Building Bazley's bound for ¹A₁, ³A₁ and ³E in LiH₄⁵⁺ (centred tetrahedron, R = 1.5 bohr)

Two electrons move in the continuum around fixed nuclei: Li, H(2), H(3) and H(4) form a regular tetrahedron, at a distance R from H(1) at its centre, where R = 1.5. In atomic units Ĥ = h₁ + h₂ + 1/r₁₂, with h = −∇²/2 − 1/r_H(1) − 3/r_Li − 1/r_H(2) − 1/r_H(3) − 1/r_H(4). Energies omit the nuclear repulsion, 3·1/1.5 + 3/1.5 + 3·1/2.4495 + 3·3/2.4495 ≈ 8.899. The point group is C3v, with H(1) at (0, 0, 0.43), Li at (0, 0, −1.07) and H(2) at (1.41, 0, 0.93) and the others placed by symmetry. In each of the sectors ¹A₁ (totally symmetric), ³A₁ and ³E (transforming like x), the levels are E₀ ≤ E₁ ≤ …, with each multiplet counted once. Which configurations carry the lower bound on E₀?

Bounds are rounded outwards (lower ones down, upper ones up). Gaps and percentages come from the printed numbers.

The states of h below −1.19 are counted by the eigenvalues above 1 of its Birman–Schwinger kernel. Expanding that in 1925 Sturmians, with a bound on the rest, shows that eigenvalue number 28 is at most 0.954, so there are only 27: 10×a₁ + 8×e + a₂. Gaussian orbitals |i⟩ approximate those, and 2×e + 3×a₁ more, marked °, allow for correlation. Bounds on their residuals prove h ≥ Σ eᵢ|i⟩⟨i| − 1.19(1 − P), where P projects on all 34. These are the main ones used below, with their radius about the centre of charge, their mean inverse distance from each kind of centre (which shows where they sit) and their e:

orbital | √⟨r²⟩ | ⟨1/r_H(1)⟩ | ⟨1/r_Li⟩ | ⟨1/r_H(2)⟩ | e
1a₁ | 1.17 | 0.70 | 2.96 | 0.42 | −6.417
2a₁ | 1.18 | 1.40 | 0.76 | 0.66 | −4.088
1e | 1.65 | 0.72 | 0.64 | 0.61 | −3.140
3a₁ | 1.91 | 0.77 | 0.67 | 0.59 | −2.685
4a₁ | 2.1 | 0.57 | 0.77 | 0.42 | −2.515
2e | 2.0 | 0.57 | 0.68 | 0.57 | −2.498
5a₁ | 2.4 | 0.68 | 0.62 | 0.45 | −2.169
3e | 2.2 | 0.53 | 0.46 | 0.48 | −2.065
4e | 3.0 | 0.45 | 0.41 | 0.37 | −1.727
8a₁ | 3.3 | 0.41 | 0.41 | 0.36 | −1.446
10a₁ | 4.1 | 0.37 | 0.37 | 0.28 | −1.272
9e° | 2.5 | 0.61 | 0.67 | 0.65 | −0.888
11a₁° | 2.5 | 0.64 | 1.14 | 0.55 | −0.832
13a₁° | 2.5 | 0.54 | 2.20 | 0.36 | −0.314

Without repulsion a configuration has its bare energy, the sum of its e. A state with an electron outside P is only known to lie above −6.417 − 1.19 = −7.607, a ceiling on every bound from these orbitals. Bazley's projection restores part of the repulsion: by Cauchy–Schwarz, 1/r₁₂ is at least the operator that is (Q r₁₂ Q)⁻¹ on a set Q of configurations and 0 elsewhere, so that replacement lowers every level. A bound is set either by an eigenvalue of the matrix inside Q or by something left outside. Q starts from the lowest configuration. Each later step adds the lowest one outside if that holds the bound down, and otherwise the one that gains most at that step. The first few give a certificate: with their bare energies D on a diagonal and a rounded matrix M ≥ Q r₁₂ Q, completing squares in D + M⁻¹ − x leaves as many negative ones as there are eigenvalues below x. That is done with the exact M⁻¹ and shown rounded, without terms under 0.0005, and rounding M and x can leave it a little below the table's row for the same configurations. The conclusions use each table's last row, and not these short certificates.

¹A₁ has 13·14/2 (a₁⊗a₁) + 10·11/2 (e⊗e) + 1·2/2 (a₂⊗a₂) = 147 configurations. From above, 128 correlated Gaussians give −11.1583, which leaves 1.6757 to recover from bare (1a₁)².

added to Q | its bare energy | bound set by | E₀ ≥ | recovered
(1a₁)² | −6.417 − 6.417 = −12.834 | Q's matrix | −11.490 | 80.2%
1a₁ 4a₁ | −6.417 − 2.515 = −8.932 | Q's matrix | −11.466 | 81.6%
1a₁ 2a₁ | −6.417 − 4.088 = −10.505 | Q's matrix | −11.442 | 83.1%
1a₁ 13a₁° | −6.417 − 0.314 = −6.731 | Q's matrix | −11.422 | 84.3%
1a₁ 5a₁ | −6.417 − 2.169 = −8.586 | Q's matrix | −11.409 | 85.0%
1a₁ 10a₁ | −6.417 − 1.272 = −7.689 | Q's matrix | −11.399 | 85.6%
1a₁ 8a₁ | −6.417 − 1.446 = −7.863 | Q's matrix | −11.391 | 86.1%
all 147 |  | Q's matrix | −11.298 | 91.7%

For the first three, with x = −11.445:

rows of M | rows of M⁻¹, to four decimals | diagonal of D + M⁻¹ − x
0.745  −0.177  −0.175 | 1.4113  0.1380  0.1542 | 0.0223
−0.177  1.948  −0.124 | 0.1380  0.5292  0.0524 | 3.0422
−0.175  −0.124  1.713 | 0.1542  0.0524  0.6033 | 1.5433

The quadratic form is about 3.042(v₂ + 0.045v₁ + 0.017v₃)² + 1.542(v₃ + 0.098v₁)² + 0.0011v₁². Outside Q nothing is below 1a₁ 3a₁ at −9.102, so E₀ ≥ −11.445, against the table's −11.442.

³A₁ has 13·12/2 (a₁⊗a₁) + 10·9/2 (e⊗e) = 123 configurations. From above, 128 correlated Gaussians give −9.8969, which leaves 0.6081 to recover from bare 1a₁ 2a₁.

added to Q | its bare energy | bound set by | E₀ ≥ | recovered
1a₁ 2a₁ | −6.417 − 4.088 = −10.505 | Q's matrix | −9.951 | 91.1%
1a₁ 3a₁ | −6.417 − 2.685 = −9.102 | Q's matrix | −9.931 | 94.4%
2a₁ 3a₁ | −4.088 − 2.685 = −6.773 | Q's matrix | −9.927 | 95.1%
2a₁ 5a₁ | −4.088 − 2.169 = −6.257 | Q's matrix | −9.925 | 95.4%
2a₁ 13a₁° | −4.088 − 0.314 = −4.402 | Q's matrix | −9.923 | 95.7%
2a₁ 10a₁ | −4.088 − 1.272 = −5.360 | Q's matrix | −9.922 | 95.9%
2a₁ 11a₁° | −4.088 − 0.832 = −4.920 | Q's matrix | −9.921 | 96.0%
all 123 |  | Q's matrix | −9.906 | 98.5%

For the first three, with x = −9.928:

rows of M | rows of M⁻¹, to four decimals | diagonal of D + M⁻¹ − x
1.804  −0.461  −0.196 | 0.5903  0.1200  0.0484 | 0.0133
−0.461  2.230  0.092 | 0.1200  0.4736  −0.0093 | 1.2996
−0.196  0.092  2.162 | 0.0484  −0.0093  0.4673 | 3.6223

The quadratic form is about 3.622(v₃ + 0.013v₁ − 0.003v₂)² + 1.300(v₂ + 0.092v₁)² + 0.0015v₁². Outside Q nothing is below 1a₁ 4a₁ at −8.932, so E₀ ≥ −9.928, against the table's −9.927.

³E has 13·10 (a₁⊗e) + 10·9/2 (e⊗e) + 10·1 (e⊗a₂) = 185 configurations. From above, 128 correlated Gaussians give −9.0035, which leaves 0.5535 to recover from bare 1a₁ 1e.

added to Q | its bare energy | bound set by | E₀ ≥ | recovered
1a₁ 1e | −6.417 − 3.140 = −9.557 | Q's matrix | −9.044 | 92.7%
1a₁ 4e | −6.417 − 1.727 = −8.144 | Q's matrix | −9.036 | 94.1%
1a₁ 2e | −6.417 − 2.498 = −8.915 | Q's matrix | −9.031 | 95.0%
1a₁ 9e° | −6.417 − 0.888 = −7.305 | Q's matrix | −9.028 | 95.6%
2a₁ 2e | −4.088 − 2.498 = −6.586 | Q's matrix | −9.026 | 95.9%
1e 4a₁ | −3.140 − 2.515 = −5.655 | Q's matrix | −9.025 | 96.1%
1e 3a₁ | −3.140 − 2.685 = −5.825 | Q's matrix | −9.024 | 96.3%
all 185 |  | Q's matrix | −9.012 | 98.5%

For the first three, with x = −9.031:

rows of M | rows of M⁻¹, to four decimals | diagonal of D + M⁻¹ − x
1.950  −0.357  −0.471 | 0.5539  0.0616  0.1234 | 0.0279
−0.357  2.973  0.118 | 0.0616  0.3440  −0.0056 | 1.2310
−0.471  0.118  2.056 | 0.1234  −0.0056  0.5150 | 0.6310

The quadratic form is about 1.231(v₂ + 0.050v₁ − 0.005v₃)² + 0.631(v₃ + 0.196v₁)² + 0.0006v₁². Outside Q nothing is below 1a₁ 3e at −8.482, so E₀ ≥ −9.031.

Taking out of the full Q every configuration with an orbital of one symmetry lowers the bounds by:

orbitals | ¹A₁ | ³A₁ | ³E
a₁ | 1.536 (to bare (1a₁)²) | 0.599 (to bare 1a₁ 2a₁) | 0.545 (to bare 1a₁ 1e)
e | 0.032 | 0.003 | 0.545 (to bare 1a₁ 1e)
a₂ | under 0.001 | unused | under 0.001

The full bounds took 50 s. In the vector that attains each (uncertified), the slack comes from the projected repulsion and from replacing h by e. Those two parts reach from the unrounded bound up to that vector's own true energy, and so need not add up to the gap to the Gaussians' upper bound. That gap is also given relative to the ionization energy (the ion's ground energy, from a separate trial function, less this level's upper bound: −6.417 + 11.158 = 4.741 for ¹A₁, −6.417 + 9.896 = 3.479 for ³A₁, −6.417 + 9.003 = 2.586 for ³E).

sector | leading weights | true − projected repulsion | ⟨h₁ + h₂⟩ − bare | gap
¹A₁ | (1a₁)² 0.971, 1a₁ 2a₁ 0.017, 1a₁ 4a₁ 0.0053 | 1.5981 − 1.4430 = 0.1551 | 0.0072 | 0.1397 (2.9%)
³A₁ | 1a₁ 2a₁ 0.986, 1a₁ 3a₁ 0.011, 1a₁ 4a₁ 0.00057 | 0.5859 − 0.5778 = 0.0081 | 0.0019 | 0.0091 (0.26%)
³E | 1a₁ 1e 0.948, 1a₁ 2e 0.046, 1a₁ 4e 0.0036 | 0.5137 − 0.5060 = 0.0077 | 0.0026 | 0.0085 (0.33%)